Intermediate Hamiltonians for a charge screened by a Gaussian cloud

In the continuum in three dimensions, H = −½∇² + V(r) in atomic units, with V(r) = −erfc(0.05r)/r. Bound the lowest level E with ℓ = 2, by splitting off a solvable Coulomb Hamiltonian H₀ and projecting the rest on N functions. Errors, in brackets, are relative to the binding energy.

Bounds are rounded outwards (lower ones down, upper ones up), and the Sturmians' κ and Z in the safe direction. Errors come from the printed numbers.

Write H = H₀ + W with W > 0. By Cauchy–Schwarz, W ≥ Σ|i⟩(B⁻¹)ᵢⱼ⟨j| for any N functions, where Bᵢⱼ = ⟨i|1/W|j⟩. Bazley takes H₀'s lowest eigenstates, so the levels are bounded below by those of an N×N matrix, but capped at the first level of H₀ that is left out. Ritz's upper bound uses ⟨i|W|j⟩ in place of B⁻¹. Integrals and eigenvalues are enclosed in interval arithmetic, and errors are measured from the middle of a validated node count's interval. The tables give that matrix's lowest eigenvalue, the cap, and the resulting bounds.

For ℓ = 2, −0.00494079 < E < −0.00494078. The base potential −1/r leaves W = 1/r − erfc(0.05r)/r. H₀'s levels begin −1/18, −1/32 and −0.02, and its first two reduced radial functions are r³e^(−r/3) and (1 − r/12)r³e^(−r/4). In the first, ⟨1/W⟩ ≈ 19.60567, whose inverse 0.0510057 replaces ⟨W⟩ ≈ 0.0512616. For N = 2, with normalized functions, B ≈ [[19.6056662, −1.39141429], [−1.39141429, 25.2066165]] and B⁻¹ ≈ [[0.051206267, 0.0028266043], [0.0028266043, 0.039828153]].
N | matrix's lowest | cap | lower | Ritz
1 | −0.004550 | −1/32 | −0.0313 (534%) | −0.00429 (13%)
2 | −0.004940309 | −0.02 | −0.0200 (305%) | −0.0049377 (0.062%)
3 | −0.0049408779 | −1/72 | −0.01389 (181%) | −0.0049382 (0.052%)
4 | −0.004941091 | −1/98 | −0.01021 (107%) | −0.0049392 (0.032%)
6 | −0.004941138 | −1/162 | −0.00618 (25%) | −0.0049397 (0.022%)
The cap sets the lower bound on E at N = 1, 2, 3, 4 and 6.

Bound Coulomb states are not complete, but the Sturmians Sₙ, which are r³ e^(−κr) times Laguerre polynomials orthonormal in the weight 1/r, are. With a base −Z/r, they make H₀ + ½κ² diagonal, with entries κ(n + 3) − Z for n = 0, 1, …. Projecting W on Sₙ/r then proves E ≥ −½κ² if that diagonal plus B⁻¹ is positive, and no omitted entry is negative. Any Z ≥ 1 keeps W positive, and Z is taken about as large as the omitted entries allow. The Ritz column uses its own κ, at which −½κ² is its result. For N = 1, κ = 0.25 and Z = 1 give the entries −0.25 and 0, and B⁻¹ ≈ 0.512400 lifts the first to 0.26. For N = 2, κ = 0.2 and Z = 1 give the entries −0.4, −0.2 and 0. Then B ≈ [[1.641997, 0.4879415], [0.4879415, 1.712543]], and the sum [[0.265349, −0.189573], [−0.189573, 0.437940]] has determinant 0.080.
N | κ | Z | lower | Sturmian Ritz | time
1 | 0.25 | 1 | −0.0313 (534%) | none found | 60 ms
2 | 0.2 | 1 | −0.0200 (305%) | none found | 0.1 s
3 | 0.1667 | 1 | −0.01390 (181%) | none found | 0.3 s
4 | 0.1429 | 1 | −0.01022 (107%) | none found | 0.3 s
6 | 0.1112 | 1 | −0.00619 (25%) | none found | 0.7 s
From below, these Sturmians don't beat the best result with six bound states.